Bounds on the magnetization of the Hubbard model with correlated hopping on a two-dimensional net with triangles, four-rings and four sites per cell at n = 1

Spin-½ electrons move on an infinite two-dimensional lattice with sites A, B, C and D in each cell. Each cell's bonds, with the far end's cell offset in brackets, are of five types:
  α: A–B, C–A(0,1)
  β: B–C
  γ: B–D, C–D
  δ: A–A(0,1)
  ζ: B–D(1,1), D–C(1,1)
Each site has four bonds.

  H = Σ_bonds [−t T_ij + κ(X_ij + X_ji)] + Σ_sites U d_i,

with T_ij = Σ_σ (c†_iσ c_jσ + h.c.), n_i = n_i↑ + n_i↓, d_i = n_i↑ n_i↓ and X_ij = Σ_σ (c†_iσ c_jσ + h.c.) n_i,−σ. Here t = 1, κ = −0.5 and U = 3. There is n = 1 electron per site. Let m be twice the total Sᶻ per site, and e(m) the lowest energy per site at that m. How large can m be in a ground state, with and without a field term −b m?

Bounds are rounded outwards (lower ones down, upper ones up), and the lines' intercepts down. Percentages come from the printed numbers, and the percentage of saturation is rounded up.

Lower bounds come from Anderson's argument. In a symmetry-averaged state equivalent terms have equal means, so one cell of H − μ Σ n_i − 2bSᶻ has the same mean as any cluster operator h with the same total coefficient for each type of term. That mean is at least the lowest level of h over all particle numbers, or the sum of these if several clusters share h. The equivalent sites are B ~ C. The coefficients are optimized on the sites A00 B00 C00 D00 (I) and A00 B00 A01 D11 (II), and then on A00 B00 C00 D00 A01 C11 D11, there with T_ij and S_i·S_j allowed on further pairs (S_i the spin at i), in 4 s a point. Sites are named by position, so B10 is site B of cell (1,0). Upper bounds are from strips in matrix-product states of bond dimension up to 64. The gap between the two is given relative to the energy 1.616 that the lowest trial state gains over uncorrelated sites, filled at random so as to minimize just the on-site terms. These have energy 0.

At m = 1/4, with sites numbered from 1 as listed, the coefficients on four sites, at μ = 0.59 and b = 1.95, round to
  h on I = 0.33 T_12 − T_23 − 0.57 T_24 − 1.43 T_34 − 0.66 X_12 − 1.56 X_21 − 1.31 X_23 + 0.31 X_32 − 1.65 X_24 + 0.65 X_34 − 0.89 X_42 − 0.11 X_43 + 0.04 d_1 + 2.33 d_2 + 0.92 d_3 + 1.76 d_4 + 0.38 n_1 + 1.11 n_2 − 1.76 n_3 − 0.95 n_4 − 0.73 Sᶻ_1 − 1.94 Sᶻ_2 − 0.69 Sᶻ_3 − 0.66 Sᶻ_4.
  h on II = −2.33 T_12 − T_13 − 2 T_24 − 0.34 X_12 + 0.56 X_21 − 0.49 X_13 − 0.51 X_31 − X_24 − X_42 + 3.38 d_1 − 0.42 d_3 + 2.75 d_2 + 1.24 d_4 − 1.53 n_1 + 0.56 n_3 − 0.53 n_2 + 0.36 n_4 − 1.95 Sᶻ_1 − 1.22 Sᶻ_3 − 5.17 Sᶻ_2 − 3.24 Sᶻ_4.
With 0, 1, 2, … electrons the lowest levels are about 0.00, −3.54, −5.99, −6.060, −6.060, −6.051, −5.61, −4.36, 2.61 on I; 0.00, −5.76, −7.84, −9.755, −9.758, −9.754, −7.85, −3.94, 4.67 on II. The proved minima give e ≥ [−6.0605 − 9.7579 + 0.59 × 4 + 1.95]/4 ≥ −2.878. A separate certificate, not shown, has less rounded coefficients, and its own minima over all particle numbers give −2.875.

At m = 3/4, the coefficients on four sites, at μ = −1.09 and b = 4.5, round to
  h on I = −0.06 T_12 − T_23 − 0.99 T_24 − 1.01 T_34 − 0.02 X_12 − 0.14 X_21 − 0.54 X_23 − 0.46 X_32 − 0.55 X_24 − 0.45 X_34 − 0.5 X_42 − 0.5 X_43 − 0.09 d_1 + 1.33 d_2 + 1.15 d_3 + 1.48 d_4 + 0.08 n_1 + 0.99 n_2 + 0.84 n_3 + 0.78 n_4 − 0.21 Sᶻ_1 − 4.16 Sᶻ_2 − 3.89 Sᶻ_3 − 3.83 Sᶻ_4.
  h on II = −1.94 T_12 − T_13 − 2 T_24 − 0.98 X_12 − 0.86 X_21 − 0.77 X_13 − 0.23 X_31 − X_24 − X_42 + 2.96 d_1 + 0.13 d_3 + 3.52 d_2 + 1.52 d_4 + 0.53 n_1 + 0.48 n_3 + 0.35 n_2 + 0.31 n_4 − 6.34 Sᶻ_1 − 2.45 Sᶻ_3 − 9.95 Sᶻ_2 − 5.17 Sᶻ_4.
The levels are about 0.00, −3.11, −3.25, −3.353, −3.355, −3.356, −3.10, 2.89, 9.25 on I; 0.00, −6.56, −9.32, −10.289, −10.286, −9.83, −7.87, −1.59, 11.47 on II. The proved minima give e ≥ [−3.3560 − 10.2893 − 1.09 × 4 + 4.5 × 3]/4 ≥ −1.127. A separate certificate with less rounded coefficients gives −1.126.

The table's other lower bounds, including all those on 7 sites, come from separate certificates that are not shown. Unless stated otherwise, what follows uses the better lower bound in each row. Full polarization is m = 1. Each certificate holds at every m, as a line of slope b below e(m).
m | lower bound, 4 sites | lower bound, 7 sites | upper bound | gap | the better bound's line
0 | −3.181 | −2.233 | −1.616 | 38% | −2.233
1/4 | −2.875 | −2.205 | −1.540 | 41% | −2.303 + 0.392m
1/2 | −2.242 | −1.864 | −1.288 | 36% | −3.053 + 2.377m
3/4 | −1.126 | −1.093 | −0.785 | 19% | −4.372 + 4.371m
The fully polarized state is a single product state, with e(1) = 0 exactly.

Without a field, no line may lie above a trial energy at the ground state's m. Here the state with m = 0 reaches −1.616, so m ≤ (−1.616 + 3.053)/2.377 ≤ 0.61. That is 61% of saturation at most. By convexity and spin reversal e(0) is the minimum, so full polarization costs at least 0.000 + 1.616 = 1.616 and at most 0.000 + 2.233 = 2.233 per site. To beat the state with m = 3/4, saturation needs b ≥ (0.000 + 0.785)/0.25 ≥ 3.140.

In a field, m minimizes e − bm. A line a + sm and a trial value Φ of e − bm then require a + (s − b)m ≤ Φ.
  At b = 1 the state with m = 1/4 reaches −1.790, so m ≤ (−1.790 + 4.372)/(4.371 − 1) ≤ 0.77.
  At b = 1.5 the state with m = 1/2 reaches −2.038, so m ≤ (−2.038 + 4.372)/(4.371 − 1.5) ≤ 0.82.
  At b = 2.5 the state with m = 3/4 reaches −2.660, so m ≥ (−2.660 + 2.233)/(0 − 2.5) ≥ 0.17 and m ≤ (−2.660 + 4.372)/(4.371 − 2.5) ≤ 0.92.
  At b = 3.5 the state with m = 1 reaches −3.500, so m ≥ (−3.500 + 3.053)/(2.377 − 3.5) ≥ 0.39.

Convexity also brackets the field that holds a given m between chords (lower limits under 0.01 are left out):
  m = 1/4: b ≤ (−0.785 + 2.205)/0.5 ≤ 2.84
  m = 1/2: b ≤ (0.000 + 1.864)/0.5 ≤ 3.73
  m = 3/4: b ≥ (−1.093 + 1.540)/0.5 ≥ 0.89 and b ≤ (0.000 + 1.093)/0.25 ≤ 4.38